Barta's bound for the XXZ model on a polyhedron of 4 triangles, 2 quadrilaterals and 4 pentagons

For 12 spins 1/2, H = Σ (−SᵢˣSⱼˣ − SᵢʸSⱼʸ + 0.5 SᵢᶻSⱼᶻ) over 20 bonds: the path 1–2–…–12, 1–7, 1–8, 2–5, 3–9, 4–11, 6–12, 7–12, 8–10, 10–12. Bound the lowest energy E with total Sᶻ = 0, and the step from E to the lowest energy with Sᶻ = 1.

Bounds are rounded outwards (lower ones down, upper ones up) unless marked “about”, and the stars' minima are rounded down. Errors and the step's range come from the printed bounds.

Every exchange element is −1/2, though the graph has odd loops, so E ≥ min Hψ/ψ for any ψ > 0 on the 924 configurations with 6 spins down. If a counts antiparallel bonds, ψ = 1 has Hψ/ψ = 2.5 − 0.75a. As a is at most 16 and averages 20×2×6×6/(12×11) = 120/11, −9.5 ≤ E ≤ −5.681.

Take ψ = tᵃ with t = 1.21. Exchanging an antiparallel bond's spins adds −½t^(the change in a) to the diagonal energy. The worst configuration at each a:
a | configurations | down spins of the worst | Hψ/ψ
16 | 4 | {2,4,6,7,9,10} | −1.5 − ½(4t⁻¹ + 8t⁻² + 4t⁻⁴) ≥ −6.818
15 | 16 | {2,4,6,7,8,10} | −1.25 − ½(t + 1 + 5t⁻¹ + 5t⁻² + 3t⁻⁴) ≥ −6.829
14 | 84 | {1,2,4,6,9,11} | −1 − ½(4t + 4t⁻¹ + 4t⁻² + 2t⁻⁴) ≥ −6.906
13 | 112 | {3,4,6,7,8,10} | −0.75 − ½(t² + 2t + 4 + 3t⁻¹ + 2t⁻² + t⁻³) ≥ −6.897
12 | 152 | {1,4,5,6,8,10} | −0.5 − ½(2t² + 2t + 4 + 4t⁻¹) ≥ −6.827
11 | 160 | {1,3,4,6,7,9} | −0.25 − ½(t³ + 3t² + t + 4 + 2t⁻¹) ≥ −6.764
10 | 168 | {3,4,6,7,8,9} | −½(t⁴ + t³ + 3t² + 3t + 2) ≥ −6.969
9 | 128 | {3…7,9} | 0.25 − ½(t⁴ + 2t³ + 2t² + 2t + 2) ≥ −6.268
8 | 48 | {1,4…8} | 0.5 − ½(2t⁴ + 2t³ + 4t²) ≥ −6.344
7 | 32 | {1…5,7} | 0.75 − ½(2t⁴ + t³ + 2t² + 1 + t⁻¹) ≥ −4.657
6 | 20 | {1,2,5,6,7,8} | 1 − ½(4t⁴ + 2t³) ≥ −5.059
So E ≥ −6.969. Raising t worsens the row a = 10, and lowering it a = 14. Numerically, those values of a hold 8.0% and 26% of the true state's weight.

For comparison, a star of d bonds with Sᶻ = m has its lowest level at −Δ/4 − ½√((d+1)²/4 + (Δ² − 1)m²) if |m| ≤ (d − 1)/2, where Δ = 0.5 is the zz coupling. Its polarized states, at Δd/4, lie higher. H is half the sum of the stars of 3 and 4 bonds around every site, with the minima −0.125 − 4/4 and −0.125 − ½√(2.5² − 0.75×0.5²), so E ≥ ½(−8×1.125 − 4×1.357) = −7.214.

The eigenvector certifies −6.45584 ≤ E ≤ −6.45583. Barta's and Rayleigh's bounds, each optimized, with parameters counted after symmetry and errors relative to that upper end:
  tᵃ (1 parameter): −6.920 (7.2%) and −6.415 (0.63%)
  a factor per bond (4 parameters): −6.865 (6.3%) and −6.421 (0.54%)
  + pairs at distance 2 (10 parameters): −6.592 (2.1%) and −6.4514 (0.069%)
  + all pairs (10 parameters): −6.592 (2.1%) and −6.4514 (0.069%)
Rayleigh's best t is about 1.279, and at its unrounded value Barta's bound is about −7.8.

With 5 spins down, such functions give [−6.356, −6.1831]. So by them alone the step lies between −6.356 + 6.4514 = 0.0954 and −6.1831 + 6.592 = 0.4089. That sector's eigenvector certifies [−6.18897, −6.18896], and the two eigenvectors narrow the difference to [0.26686, 0.26688].